Foreseeing from small pieces where a 2-RDM bound needs help: 8 electrons in 7 orbitals of the molecule [N]#[Ge][NH2]

The molecule GeH₂N₂ (SMILES [N]#[Ge][NH2], with its heavy atoms numbered from the left). Bond lengths in Å: N1–Ge 1.62; Ge–N3 1.81. We keep 8 electrons in 7 localized RHF/def2-SVP orbitals, and freeze the other 40. Filled in the mean field: 1 = σ(Ge–N3), 2 = σ(N1–Ge), 3 = sp(N3), 4 = π(N1–Ge). Empty: 5 = π*(N1–Ge), 6 = σ*(N1–Ge), 7 = σ*(Ge–N3).

H = Σ h_pq E_pq + ½ Σ (pq|rs)(E_pq E_rs − δ_qr E_ps), where E_pq = a_p†a_q + b_p†b_q, and a and b annihilate up and down electrons. Our bounds are for this finite model, defined by these rounded integrals, with h_pq = h_qp, (pq|rs) = (qp|rs) = (rs|pq) and all others zero. Repulsion integrals under 15 were replaced by their mean field. All energies are in millihartree.
h11 = −3427, h22 = −3201, h33 = −2887, h44 = −2533, h55 = −2315, h66 = −2397, h77 = −2355, h12 = 20, h13 = −119, h14 = 9, h15 = 16, h16 = −48, h17 = 206, h23 = −6, h26 = −162, h27 = −59, h34 = −14, h35 = −76, h37 = 36, h45 = −89, h56 = 12, h57 = −50, h67 = 268
(11|11) = 662, (11|22) = 263, (11|33) = 519, (11|44) = 221, (11|55) = 299, (11|66) = 270, (11|77) = 505, (22|22) = 600, (22|33) = 201, (22|44) = 474, (22|55) = 388, (22|66) = 527, (22|77) = 310, (33|33) = 640, (33|44) = 176, (33|55) = 254, (33|66) = 214, (33|77) = 419, (44|44) = 486, (44|55) = 378, (44|66) = 454, (44|77) = 264, (55|55) = 360, (55|66) = 379, (55|77) = 310, (66|66) = 512, (66|77) = 303, (77|77) = 435
(13|13) = 51, (16|16) = 25, (17|17) = 110, (24|24) = 58, (25|25) = 25, (26|26) = 129, (27|27) = 18, (35|35) = 31, (37|37) = 20, (45|45) = 109, (46|46) = 27, (56|56) = 35, (57|57) = 20, (67|67) = 29
(11|12) = 16, (11|15) = −16, (11|16) = 71, (11|17) = −99, (11|26) = −37, (11|27) = 36, (11|35) = 45, (11|37) = −18, (11|45) = −45, (11|57) = 16, (11|67) = −74, (22|12) = −35, (22|16) = −50, (22|17) = 34, (22|26) = 97, (22|27) = −32, (22|35) = −31, (22|45) = 68, (22|67) = 53, (33|13) = 38, (33|16) = 65, (33|17) = −120, (33|26) = −28, (33|27) = 28, (33|35) = 95, (33|45) = −35, (33|67) = −67, (44|12) = −28, (44|16) = −41, (44|17) = 24, (44|26) = 98, (44|27) = −18, (44|34) = −19, (44|35) = −32, (44|45) = 113, (44|67) = 45, (55|16) = −20, (55|17) = 19, (55|26) = 30, (55|35) = −18, (55|45) = 33, (66|12) = −31, (66|16) = −44, (66|17) = 18, (66|26) = 115, (66|35) = −25, (66|45) = 87, (66|67) = 43, (77|16) = 34, (77|17) = −55, (77|26) = −22, (77|27) = 19, (77|35) = 25, (77|45) = −26, (77|67) = −44
(12|26) = −29, (12|45) = −23, (13|37) = −17, (13|57) = −18, (16|17) = −39, (16|26) = −22, (16|35) = 19, (16|45) = −17, (16|67) = −20, (17|35) = −41, (17|67) = 24, (24|56) = 38, (25|46) = 23, (26|45) = 92, (26|67) = 30, (34|45) = −17, (35|67) = −15, (45|67) = 25

We want to raise a lower bound on the energy E of the lowest singlet. In a large molecule, trying every condition would be too slow. Can small pieces of it, as in the method of increments, tell us which to add? The variational 2-RDM (two-electron reduced density matrix) lower bound, or bootstrap, is a semidefinite program. Its unknowns are the one- and two-body moments (expectation values), and it minimizes ⟨H⟩ under conditions that the true state meets. The moments that it finds, the minimizer, need not be those of any state. They can be taken real, and averaged over spin rotations. We start with the sum rules ⟨N⟩ = 8, ⟨E_pq N⟩ = 8⟨E_pq⟩ and ⟨S²⟩ = 0, and with ⟨O†O⟩ ≥ 0 for every O that removes two electrons (the P condition), adds two (Q) or moves one (G). At each step we try several further conditions, and keep the cheapest that gains at least three quarters as much as the best.

For orbital 1, say, α1 = a1†a1, β1 = b1†b1, α1′ = 1 − α1, n1 = E11, m1 = 2 − n1, S1 is its spin, and z1, s1 and d1 project on zero, single and double occupation. A configuration lists the number of electrons in each orbital. The upper bound comes from a trial state, here the lowest singlet eigenvector, at −14579.158. Its main configurations, with their weights rounded down, are 2222000 92.9%, 2220200 2.6%, 2121110 1.4%, 2022020 0.53%, 2221100 0.49%, 0222002 0.39%. Numbers are computed in floating point unless they are called proved. Proved bounds are rounded outwards. Unproved energies and gains can be off by 1 in their last digit, as we round them so that they add up. Working uses the printed numbers, an expectation value given without working uses the unrounded moments, and a 0 may be a small number rounded.

We group each empty orbital with the filled one with which it has the largest exchange integral (pq|pq), which gives {1,7}, {2,6}, {3} and {4,5}. A piece is a few of these groups, with the other orbitals frozen at their mean-field occupations. P, Q and G are exact for two electrons or two holes, so the error starts with pairs of groups. We compare them with the lowest singlet of each such piece that has two to four empty orbitals.
piece | filled orbitals | largest integral that excites both | gap
{1,2,6,7} | σ(Ge–N3) and σ(N1–Ge) | (16|26) = −22 | 0.173
{1,4,5,7} | σ(Ge–N3) and π(N1–Ge) | none | 0.571
{2,4,5,6} | σ(N1–Ge) and π(N1–Ge) | (26|45) = 92 | 1.437
If these errors simply added, the whole bound's would be 2.181.

Step 1. P, Q and G give −14584.488, which leaves a gap of 5.330. We show a few of the moments, rounded, in units of 10⁻⁴. We mostly pick ones that differ a lot from the trial state's, or that a test below depends on.
moment | meaning | trial state | minimizer
z2 | σ(N1–Ge) empty | 63 | 89
m2n7 | holes in σ(N1–Ge) times electrons in σ*(Ge–N3) | 14 | 122
m3n5 | holes in sp(N3) times electrons in π*(N1–Ge) | 86 | 210
m4n5 | holes in π(N1–Ge) times electrons in π*(N1–Ge) | 1320 | 1512
S2·S4 | spin correlation of σ(N1–Ge) and π(N1–Ge) | −70 | −93
S3·S4 | spin correlation of sp(N3) and π(N1–Ge) | −3 | −48
E52E64 | electrons from σ(N1–Ge) to π*(N1–Ge) and from π(N1–Ge) to σ*(N1–Ge) | 80 | −82
Against the trial state, the minimizer changes the terms of H that move no electrons by +8.60. Among the others, it saves most on moving two electrons from σ(N1–Ge) and π(N1–Ge) to π*(N1–Ge) and σ*(N1–Ge) (−3.02), then a pair from σ(Ge–N3) to σ*(Ge–N3) (−2.27), then a pair from σ(N1–Ge) to σ*(N1–Ge) (−1.98).
With K = n5 + n6 + n7 electrons excited, ⟨K(K − 1)⟩/⟨K⟩ would be 1 for double excitations alone. It is 1.03 in the trial state and 1.45 in the minimizer, whose excitations come in larger bunches.

To find the numbered tests, we scan thousands of simple inequalities at the minimizer, and pick a few that it breaks, favouring short ones with a large estimated gain.

(1) The spin of σ(N1–Ge) can't pair fully with π(N1–Ge) and σ*(N1–Ge) at once. They have spin j ≤ 1, and its product with a spin ½ is at least −(j + 1)/2. So S2·(S4 + S6) ≥ −s2.
⟨s2 + S2·S4 + S2·S6⟩ = 143 + (−93) + (−79) = −29, which is impossible. The trial state gives 12.9.

(2) X = m3 + m4 − n5, or 4 less the electrons in sp(N3), π(N1–Ge) and π*(N1–Ge), takes integer values, so X² ≥ X.
⟨X⟩ = ⟨m3 + m4 − n5⟩ = 132 + 899 − 927 = 104
⟨X²⟩ = ⟨m3 + m4 + n5 + 2 z3 + 2 z4 + 2 d5 + 2 m3m4 − 2 m3n5 − 2 m4n5⟩ = 132 + 899 + 927 + 2(25) + 2(323) + 2(353) + 2(73) − 2(210) − 2(1512) = 62
⟨½X(X − 1)⟩ = ½(62) − ½(104) = −21, which is impossible. The trial state gives 25.7.

Erdahl's T1 condition is ⟨O†O + OO†⟩ ≥ 0 for any sum O of products of three annihilators. The three-body terms cancel. T2 is like T1, but for products of a creator followed by two annihilators. Braces limit O to some orbitals. Doublet or quartet limits O to that spin. We can ask that a few orbitals have a positive reduced density matrix, with only the electron numbers and spins that the other orbitals can complete. Its higher moments are new unknowns, shared with any other condition on those orbitals.
A condition's cost is its number of Lagrange multipliers: one for an equation or inequality, and r(r + 1)/2 for each spin block with r rows, which makes 3724 for P, Q and G. Its gain is the rise in the bound when we add it and solve again. Its gain in its piece is defined in the same way, for the piece made of its own orbitals, with the conditions kept so far that lie there.
condition | cost | gain in its piece | gain
T1 on {1,2,6,7} | 220 | 0.171 | 0.362
T1 on {1,4,5,7} | 220 | 0.331 | 0.000
T1 on {2,4,5,6} | 220 | 1.021 | 0.419
quartet T2 on {2,4,5,6} | 300 | 1.021 | 0.594
density matrix of {1,2,6,7} | 902 | 0.173 | 0.721
density matrix of {1,4,5,7} | 902 | 0.571 | 0.125
We keep quartet T2 on {2,4,5,6}, and the gap falls to 4.736.

Step 2.
moment | meaning | trial state | minimizer
m2n7 | holes in σ(N1–Ge) times electrons in σ*(Ge–N3) | 14 | 106
m3n5 | holes in sp(N3) times electrons in π*(N1–Ge) | 86 | 204
m4n5 | holes in π(N1–Ge) times electrons in π*(N1–Ge) | 1320 | 1465
S3·S4 | spin correlation of sp(N3) and π(N1–Ge) | −3 | −41
E62E54 | electrons from σ(N1–Ge) to σ*(N1–Ge) and from π(N1–Ge) to π*(N1–Ge) | −2113 | −2218
⟨K(K − 1)⟩/⟨K⟩ is 1.35, against 1.03 in the trial state.

The negative eigenvalues of the whole T1 matrix, over spin orbitals, add up to −1185 in those units, with most weight on products of the orbitals 246 (11%), 456 (8%), 127 (7%) and 357 (6%). Those of T2 add up to −5358, led by 5†26 (3%), 4†45 (3%), 5†46 (2%) and 5†45 (2%).

(3) An odd number of electrons in sp(N3), π(N1–Ge) and π*(N1–Ge) leaves a net spin. With Y = m3 + m4 − n5 − 1 and T = S3 + S4 + S5, Y + 2Tz is odd, so its square is at least 1, and averaging over rotations gives 3Y² + 4T² ≥ 3.
⟨Y²⟩ = ⟨1 − m3 − m4 + 3 n5 + 2 z3 + 2 z4 + 2 d5 + 2 m3m4 − 2 m3n5 − 2 m4n5⟩ = 10000 − 130 − 874 + 3(909) + 2(24) + 2(315) + 2(337) + 2(62) − 2(204) − 2(1465) = 9861
⟨T²⟩ = ⟨¾ s3 + ¾ s4 + ¾ s5 + 2 S3·S4 + 2 S3·S5 + 2 S4·S5⟩ = ¾(81) + ¾(243) + ¾(236) + 2(−41) + 2(−35) + 2(−110) = 48
⟨3Y² + 4T² − 3⟩ = 3(9861) + 4(48) − 30000 = −225, which is impossible. The trial state gives 338.

(4) This tests the amplitude for moving two electrons from π(N1–Ge) and π*(N1–Ge) to σ(N1–Ge) and σ*(N1–Ge) with the T1 operators u = a3a4a5, v = a1a4a5 and w = a2a3a6, writing (u,v) for ⟨u†v + vu†⟩.
(u,u) = ⟨α3α4α5 + α3′α4′α5′⟩ = ⟨½ n5 + ¼ m3m4 − ¼ m3n5 − ¼ m4n5 + ⅓ S3·S4 + ⅓ S3·S5 + ⅓ S4·S5⟩ = ½(909) + ¼(62) − ¼(204) − ¼(1465) + ⅓(−41) + ⅓(−35) + ⅓(−110) = −9.25, which is already impossible
(v,v) = ⟨α1α4α5 + α1′α4′α5′⟩ = ⟨½ n5 + ¼ m1m4 − ¼ m1n5 − ¼ m4n5 + ⅓ S1·S4 + ⅓ S1·S5 + ⅓ S4·S5⟩ = ½(909) + ¼(94) − ¼(109) − ¼(1465) + ⅓(0) + ⅓(0) + ⅓(−110) ≈ 48
(w,w) = ⟨α2α3α6 + α2′α3′α6′⟩ = ⟨½ n6 + ¼ m2m3 − ¼ m2n6 − ¼ m3n6 + ⅓ S2·S3 + ⅓ S2·S6 + ⅓ S3·S6⟩ = ½(446) + ¼(79) − ¼(490) − ¼(66) + ⅓(8) + ⅓(−86) + ⅓(2) ≈ 78
(u,v) = ⟨−a3†a1α4′ + a3†a1α5⟩ = ⟨−⅙ E31m4 + ⅙ E31n5 − ⅙ E34E41 − ⅙ E51E35⟩ = −⅙(26) + ⅙(47) − ⅙(−10) − ⅙(−19) ≈ 8.3
(u,w) = ⟨−a2†a6†a5a4⟩ = ⟨−⅙ E24E65 + ⅙ E64E25⟩ = −⅙(−118) + ⅙(−9) ≈ 18.2
(v,w) = 0
For O = 4u − v − w, (O,O) = 16(−9.25) + 48 + 78 − 8(8.3) − 8(18.2) + 2(0) = −234, which is impossible. The trial state gives 142.

T2′ extends T2 by letting each of its two squares add its own single annihilators, on any of the same orbitals, to O.
condition | cost | gain in its piece | gain
T1 on {1,4,5,7} | 220 | 0.331 | 0.000
density matrix of {1,2,6,7} | 902 | 0.173 | 0.608
density matrix of {1,4,5,7} | 902 | 0.571 | 0.054
T1 on {1,2,4,5,6,7} | 2695 | 1.781 | 1.272
T2′ on {1,2,6,7} | 2928 | 0.173 | 0.327
T2′ on {2,4,5,6} | 2928 | 0.397 | 0.280
We keep T1 on {1,2,4,5,6,7}, and the gap falls to 3.464.

Step 3.
moment | meaning | trial state | minimizer
n6 | electrons in σ*(N1–Ge) | 375 | 438
m3m4 | holes in sp(N3) times holes in π(N1–Ge) | 4 | 76
S3·S4 | spin correlation of sp(N3) and π(N1–Ge) | −3 | −27
E71² | a pair from σ(Ge–N3) to σ*(Ge–N3) | −1285 | −1400
E52E64 | electrons from σ(N1–Ge) to π*(N1–Ge) and from π(N1–Ge) to σ*(N1–Ge) | 80 | −36
⟨K(K − 1)⟩/⟨K⟩ is 1.26, against 1.03 in the trial state.

From here on, if no candidate gains much, we also try T2′ on one or two pieces of three groups, which we pick by an estimate on the whole molecule.
condition | cost | gain in its piece | gain
T1 on {1,4,5,7} | 220 | 0.331 | 0.000
density matrix of {1,2,6,7} | 902 | 0.173 | 0.202
quartet T2 on {1,3,4,5,7} | 1275 | 0.222 | 0.114
T2′ on {1,2,6,7} | 2928 | 0.173 | 0.043
quartet T2 on {1,2,4,5,6,7} | 4095 | 0.159 | 0.582
We keep quartet T2 on {1,2,4,5,6,7}, and the gap falls to 2.882.

Step 4.
moment | meaning | trial state | minimizer
m2m3 | holes in σ(N1–Ge) times holes in sp(N3) | 3 | 67
m3m4 | holes in sp(N3) times holes in π(N1–Ge) | 4 | 75
m3n5 | holes in sp(N3) times electrons in π*(N1–Ge) | 86 | 173
E71² | a pair from σ(Ge–N3) to σ*(Ge–N3) | −1285 | −1392
E62E54 | electrons from σ(N1–Ge) to σ*(N1–Ge) and from π(N1–Ge) to π*(N1–Ge) | −2113 | −2203
Against the trial state, the minimizer changes the terms of H that move no electrons by +6.25. Among the others, it saves most on moving two electrons from σ(N1–Ge) and π(N1–Ge) to π*(N1–Ge) and σ*(N1–Ge) (−1.96), then a pair from σ(Ge–N3) to σ*(Ge–N3) (−1.17), then a pair from π(N1–Ge) to π*(N1–Ge) (−0.88).
⟨K(K − 1)⟩/⟨K⟩ is 1.28, against 1.03 in the trial state.

The negative eigenvalues of T1 add up to −426, led by 456 (13%), 137 (11%), 355 (8%) and 455 (6%). Those of T2 add up to −2652, led by 4†45 (4%), 4†35 (4%), 5†45 (3%) and 2†35 (2%).

condition | cost | gain in its piece | gain
T1 on {1,2,6,7} | 220 | 0.171 | 0.000
T1 on {1,4,5,7} | 220 | 0.331 | 0.000
T1 on {2,4,5,6} | 220 | 0.000 | 0.000
T1 on {1,2,3,6,7} | 875 | 0.211 | 0.035
T1 on {1,3,4,5,7} | 875 | 0.160 | 0.104
density matrix of {1,2,6,7} | 902 | 0.173 | 0.096
quartet T2 on {2,3,4,5,6} | 1275 | 0.097 | 0.213
T2′ on {2,3,4,5,6} | 10455 | 0.529 | 0.492
T2′ on {1,2,4,5,6,7} | 30201 | 0.986 | 1.646
We keep T2′ on {1,2,4,5,6,7}, and the gap falls to 1.236.

Step 5.
moment | meaning | trial state | minimizer
m3 | holes in sp(N3) | 75 | 97
m3m4 | holes in sp(N3) times holes in π(N1–Ge) | 4 | 31
m3n5 | holes in sp(N3) times electrons in π*(N1–Ge) | 86 | 123
E76 | an electron from σ*(N1–Ge) to σ*(Ge–N3) | −120 | −130
E71² | a pair from σ(Ge–N3) to σ*(Ge–N3) | −1285 | −1333

condition | cost | gain in its piece | gain
T1 on {1,2,6,7} | 220 | 0.171 | 0.000
T1 on {1,4,5,7} | 220 | 0.331 | 0.000
T1 on {2,4,5,6} | 220 | 0.000 | 0.000
T1 on {2,3,4,5,6} | 875 | 0.078 | 0.024
T2′ on {1,2,3,6,7} | 10455 | 0.237 | 0.031
T2′ on {1,3,4,5,7} | 10455 | 0.277 | 0.055
T2′ on {2,3,4,5,6} | 10455 | 0.529 | 0.069
We keep T2′ on {2,3,4,5,6}, and the gap falls to 1.167.

At three of the five steps, a condition with the largest gain in its piece also gained most in the whole. These five additions cost 47746. Leaving out each addition in turn would lose 0.000, 0.019, 0.000, 1.223 and 0.069. So quartet T2 on {1,2,4,5,6,7}, for one, could now be dropped. For comparison, P, Q and G would leave 2.342 with all of T1 at a cost of 6958, or 0.248 with all of T2′ at a cost of 74781.

For the conditions that we kept, the Lagrange multipliers write H as a constant plus terms with nonnegative expectation values (a sum-of-squares certificate, too long to print). Rounding them and the trial state, checking in exact arithmetic and rounding the result outwards proves −14580.325 ≤ E ≤ −14579.158.
Evaluating the certificate in the trial state shows where the remaining gap is, rounded so as to add up: 0.033 in P, 0.235 in Q, 0.382 in G, 0.007 in T1 on {1,2,4,5,6,7}, 0.024 in quartet T2 on {1,2,4,5,6,7}, 0.396 in T2′ on {1,2,4,5,6,7} and 0.090 in T2′ on {2,3,4,5,6}. The other condition has under 0.001.